Moment bounds for a tetrahedron of two-orbital ions with nine electrons

The cluster has eight orbitals and nine electrons, with model parameters in eV:
- ions A, B, C and D: orbitals a and b at ε = 0, with a raised by 1; U = 2.5, J = 0.5
Each atom has Σ εᵢnᵢ + U Σ nᵢ↑nᵢ↓, plus Kanamori's (U − 5J/2)nᵢnⱼ − 2J Sᵢ·Sⱼ + J(c†ᵢ↑c†ᵢ↓cⱼ↓cⱼ↑ + h.c.) for each pair of its orbitals. The hopping −t Σσ (c†ᵢσ cⱼσ + h.c.) has t = 0.6 for A(a)–B(a), B(a)–C(a), C(a)–D(a), A(a)–D(a), A(a)–C(a) and B(a)–D(a); t = 0.3 for A(b)–B(b), B(b)–C(b), C(b)–D(b), A(b)–D(b), A(b)–C(b) and B(b)–D(b).

E(S) is this finite model's lowest energy with total spin S, measured from 12 eV, the rounded minimum without hopping. Do high-degree operators on single atoms or bilinears between atoms give the better lower bound?

Bounds are rounded outwards (lower ones down, upper ones up, after a tiny safety margin that can shift even round values). Gaps and percentages come from the printed numbers.

Writing n(s) for n electrons with spin s, the interacting atoms have these lowest energies at and near their fillings:
- A, B, C and D: 1(1/2) at 0; 2(0) at 2.382; 2(1) at 2; 3(1/2) at 6; 4(0) at 12

Without hopping, a lowest state has 2(1) on A, 2(1) on B, 2(1) on C and 3(1/2) on D, at 2 + 2 + 2 + 6. With it, numerical eigenvectors give E(1/2) ≤ −1.9560, E(3/2) ≤ −1.9592, E(5/2) ≤ −1.7968 and E(7/2) ≤ −0.8999. For certified lower bounds we minimize ⟨H⟩ over symmetric moments that make ⟨X†Y⟩ positive semidefinite for X and Y in one list for the whole cluster, in a state annihilated by Σnᵢ − 9, by the total Sᶻ − S and S⁺, and by operators that lead to an impossible sector. The list always has 1, c, c† and the bilinears within each atom.

One route adds the bilinears between atoms, which gives the D, Q and G conditions. The other makes each interacting atom's density matrix positive, and adds the spin-½ parts of its cubic operators c†cc and quintic ones c†c†ccc, with adjoints, in which just one orbital, a hopping one, appears an odd number of times. For example, with A's orbitals numbered in order, the commutator of c₁↑ with that atom's energy is c₁↑ + 2.5n₁↓c₁↑ + n₂↑c₁↑ + 1.5n₂↓c₁↑ − 0.5S⁻₂c₁↓ + 0.5c†₁↓c₂↓c₂↑. Spin dressing adds Sᶻc↑ + S⁻c↓, with an ion's spin and another atom's hopping electron.

constraints | moments for each S | seconds | E(1/2) ≥ | E(3/2) ≥ | E(5/2) ≥ | gap/|E(3/2)|
atomic density matrices | 51, 51, 51 | 0.3 | −3.301 | −3.301 | −3.301 | 68%
those + cubic | 107, 107, 107 | 0.6 | −2.694 | −2.592 | −2.084 | 32%
those + cubic + quintic | 227, 227, 227 | 1 | −2.618 | −2.517 | −2.050 | 28%
DQG | 116, 116, 116 | 0.6 | −2.403 | −2.261 | −1.8431 | 15%
DQG + atomic density matrices | 121, 121, 121 | 1.0 | −2.401 | −2.261 | −1.8431 | 15%
both routes | 281, 281, 281 | 1.7 | −2.282 | −2.175 | −1.8431 | 11%
both + spin dressing | 355, 355, 355 | 2.9 | −2.260 | −2.154 | −1.8395 | 9.9%

For the quartet, which hopping takes down to −1.96 eV, the atomic route leaves 1.8 times the gap that DQG does. The trial states put the doublet 3.2 meV above the quartet, but the best bracket on E(1/2) is 304 meV wide, so the table doesn't prove that order. These are some uncertified optimal moments for S = 3/2, each rounded on its own, where a hop is Σσ (c†c + h.c.).

mean of | first row | with cubic | DQG | last row | trial state, symmetrized
electrons in A(a) | 1.000 | 0.946 | 0.811 | 0.833 | 0.764
electrons in A(b) | 1.250 | 1.304 | 1.439 | 1.417 | 1.486
spin squared on A | 1.688 | 1.392 | 1.160 | 1.166 | 1.006
hop A(a)–B(a) | 0.667 | 0.660 | 0.676 | 0.664 | 0.731
hop A(b)–B(b) | 0.500 | 0.446 | 0.315 | 0.331 | 0.282
spin product of A and B | −0.250 | −0.151 | −0.074 | −0.076 | −0.023

Scaling every hopping changes the comparison as follows.

S | factor | E(S) ≤ | with cubic | gap | DQG | gap
1/2 | 0.25 | −0.2146 | −0.440 | 105% | −0.468 | 118%
1/2 | 0.5 | −0.6119 | −1.127 | 84% | −0.995 | 63%
1/2 | 2 | −5.6304 | −6.149 | 9.2% | −5.899 | 4.8%
1/2 | 4 | −13.2884 | −13.596 | 2.3% | −13.436 | 1.1%
3/2 | 0.25 | −0.2417 | −0.416 | 72% | −0.425 | 76%
3/2 | 0.5 | −0.6651 | −1.072 | 61% | −0.911 | 37%
3/2 | 2 | −5.2800 | −5.952 | 13% | −5.486 | 3.9%
3/2 | 4 | −12.2865 | −13.002 | 5.8% | −12.413 | 1.0%
5/2 | 0.25 | −0.2422 | −0.346 | 43% | −0.3207 | 32%
5/2 | 0.5 | −0.6270 | −0.853 | 36% | −0.6966 | 11%
5/2 | 2 | −4.7474 | −4.991 | 5.1% | −4.7706 | 0.49%
5/2 | 4 | −11.1488 | −11.274 | 1.1% | −11.1594 | 0.095%